Ground-state phase diagram of the Ising model on the square-kagome lattice

The infinite square-kagome lattice has sites (−1,−1), (1,−1), (−1,1), (1,1) of type A and (3,0), (0,3) of type B, repeated with periods (6,0) and (0,6), with metric R² = x² + y². Each site has a spin σ = ±1, and H = Σ J σᵢσⱼ, counting each pair once, with couplings labelled by symmetry class.

class | R² | example | pairs per site
1 | 4 | (−1,1) to (1,1), A–A | 2/3
2 | 5 | (1,1) to (3,0), A–B | 4/3
3 | 8 | (−1,−1) to (1,1), A–A | 1/3
5 | 17 | (1,1) to (−3,0), A–B | 4/3

Bound the ground-state energy per site, E₀, for all real J₁, J₂, J₃ and J₅.

With spatial averages C = ⟨σᵢσⱼ⟩, the energy per site is E = (2/3)J₁C₁ + (4/3)J₂C₂ + (1/3)J₃C₃ + (4/3)J₅C₅. An inequality that holds in every state of a small cluster can be averaged over all the cluster's symmetry images. That makes it a linear constraint on these moments in any configuration, periodic or not. Below, a, b, c, … are the values on a cluster's sites, in order, and brackets give the classes of their pairs.

On the right triangle a (1,−1), b (−1,1), c (1,1) [ac, bc in class 1; ab in 3], ⟨(a+b−c)²⟩ = 3 − 4C₁ + 2C₃ ≥ 1, as the sum is odd, so L₁ = 1 − 2C₁ + C₃ ≥ 0.
On the triangle a (3,0), b (−1,1), c (1,1) [bc in 1; ac in 2; ab in 5], (a+b−c)² ≥ 1 gives L₂ = 1 − C₁ − C₂ + C₅ ≥ 0.
On the sites of L₂, (a−b+c)² ≥ 1 gives L₃ = 1 − C₁ + C₂ − C₅ ≥ 0.
On (−1,−1), (3,0), (1,1) [bc in 2; ac in 3; ab in 5], (a+b−c)² ≥ 1 gives L₄ = 1 − C₂ − C₃ + C₅ ≥ 0.
On the sites of L₄, (a−b+c)² ≥ 1 gives L₅ = 1 − C₂ + C₃ − C₅ ≥ 0.
On the sites of L₄, (b+c−a)² ≥ 1 gives L₆ = 1 + C₂ − C₃ − C₅ ≥ 0.
On the sites of L₄, (a+b+c)² ≥ 1 gives L₇ = 1 + C₂ + C₃ + C₅ ≥ 0.
On (1,−1), (3,0), (1,1) [ac in 1; ab, bc in 2], (a−b+c)² ≥ 1 gives L₈ = 1 + C₁ − 2C₂ ≥ 0.
On (1,−1), (−3,0), (1,1) [ac in 1; ab, bc in 5], (a−b+c)² ≥ 1 gives L₉ = 1 + C₁ − 2C₅ ≥ 0.
On the sites of L₉, (a+b+c)² ≥ 1 gives L₁₀ = 1 + C₁ + 2C₅ ≥ 0.
On the sites of L₈, (a+b+c)² ≥ 1 gives L₁₁ = 1 + C₁ + 2C₂ ≥ 0.
On a (−1,−1), b (1,−1), c (3,0), d (−1,1), e (1,1) [ab, ad, be, de in 1; bc, ce in 2; ae, bd in 3; ac, cd in 5], ⟨(a+b−c+d+e)²⟩ = 5 + 8C₁ − 4C₂ + 4C₃ − 4C₅ ≥ 1, so L₁₂ = 1 + 2C₁ − C₂ + C₃ − C₅ ≥ 0.
On the sites of L₁₂, ⟨(a+b+c+d+e)²⟩ = 5 + 8C₁ + 4C₂ + 4C₃ + 4C₅ ≥ 1, so L₁₃ = 1 + 2C₁ + C₂ + C₃ + C₅ ≥ 0.

These enclose a polytope with 9 vertices. As E is linear, its least value at a vertex bounds E₀ from below.

vertex | k with Lₖ = 0 | C₁ | C₂ | C₃ | C₅ | E
I | 1, 2, 3, 4, 5, 6, 8, 9 | 1 | 1 | 1 | 1 | (2J₁ + 4J₂ + J₃ + 4J₅)/3
II | 1, 2, 3, 4, 6, 7, 10, 11 | 1 | −1 | 1 | −1 | (2J₁ − 4J₂ + J₃ − 4J₅)/3
III | 5, 8, 9, 12 | 0 | 1/2 | 0 | 1/2 | (2J₂ + 2J₅)/3
IV | 7, 10, 11, 13 | 0 | −1/2 | 0 | −1/2 | (−2J₂ − 2J₅)/3
V | 4, 6, 8, 9, 10, 11, 12, 13 | −1 | 0 | 1 | 0 | (J₃ − 2J₁)/3
VI | 2, 4, 8, 10 | 0 | 1/2 | 0 | −1/2 | (2J₂ − 2J₅)/3
VII | 1, 2, 5, 7, 8, 10, 12, 13 | 0 | 1/2 | −1 | −1/2 | (2J₂ − J₃ − 2J₅)/3
VIII | 3, 6, 9, 11 | 0 | −1/2 | 0 | 1/2 | (2J₅ − 2J₂)/3
IX | 1, 3, 5, 7, 9, 11, 12, 13 | 0 | −1/2 | −1 | 1/2 | (2J₅ − 2J₂ − J₃)/3

Periodic structures realize these:
I: σ = +1 everywhere.
II: σ = −1 on type A and σ = +1 on type B.
III: σ = −1 only where x + y ≡ 1 mod 3 (6-site cell).
IV: σ = −1 only where x − y ≡ 2, 3 mod 6 (6-site cell).
V: σ = −1 only where 2x − y ≡ 0, 1, 5 mod 6 (6-site cell).
VI: σ = +1 only where x − y ≡ 2, 3, 4 mod 12 (12-site cell).
VII: σ = −1 only at (0,−3), (−1,−1), (1,−1), (3,0), (5,1), (−1,5), with periods (6,6), (6,−6) (12-site cell).
VIII: σ = −1 only where x − y ≡ 0, 3, 8, 10 mod 12 (12-site cell).
IX: σ = −1 only where 3x − y ≡ 2, 3, 4 mod 12 (12-site cell).

As all 9 are realized, the bound is always exact. A realized vertex is a ground state wherever no adjacent vertex (in brackets) is lower, for example:
VII: J₁ + J₂ + J₃ + 3J₅ ≥ 0 (I), J₁ + J₃ ≥ 3J₂ + J₅ (II), J₃ + 4J₅ ≥ 0 (III), J₃ ≥ 4J₂ (IV), J₃ + J₅ ≥ J₁ + J₂ (V), J₃ ≥ 0 (VI), J₅ ≥ J₂ (IX).
VIII: 2J₁ + 6J₂ + J₃ + 2J₅ ≥ 0 (I), 2J₁ + J₃ ≥ 2J₂ + 6J₅ (II), 2J₂ + J₃ ≥ 2J₁ + 2J₅ (V), J₃ ≤ 0 (IX).
IX: J₁ + 3J₂ + J₃ + J₅ ≥ 0 (I), J₁ + J₃ ≥ J₂ + 3J₅ (II), 4J₂ + J₃ ≥ 0 (III), J₃ ≥ 4J₅ (IV), J₂ + J₃ ≥ J₁ + J₅ (V), J₂ ≥ J₅ (VII), J₃ ≥ 0 (VIII).

The last table starts from the box in which each moment has its own range, and admits the Lₖ by cluster size. It counts the region's vertices and those that a structure realizes. The searches whose results were kept took 0.3 s.

inequalities | vertices | realized | relative volume
none | 16 | 2 | 13.7
up to 3 sites | 8 | 7 | 1.14
up to 5 sites | 9 | 9 | 1.00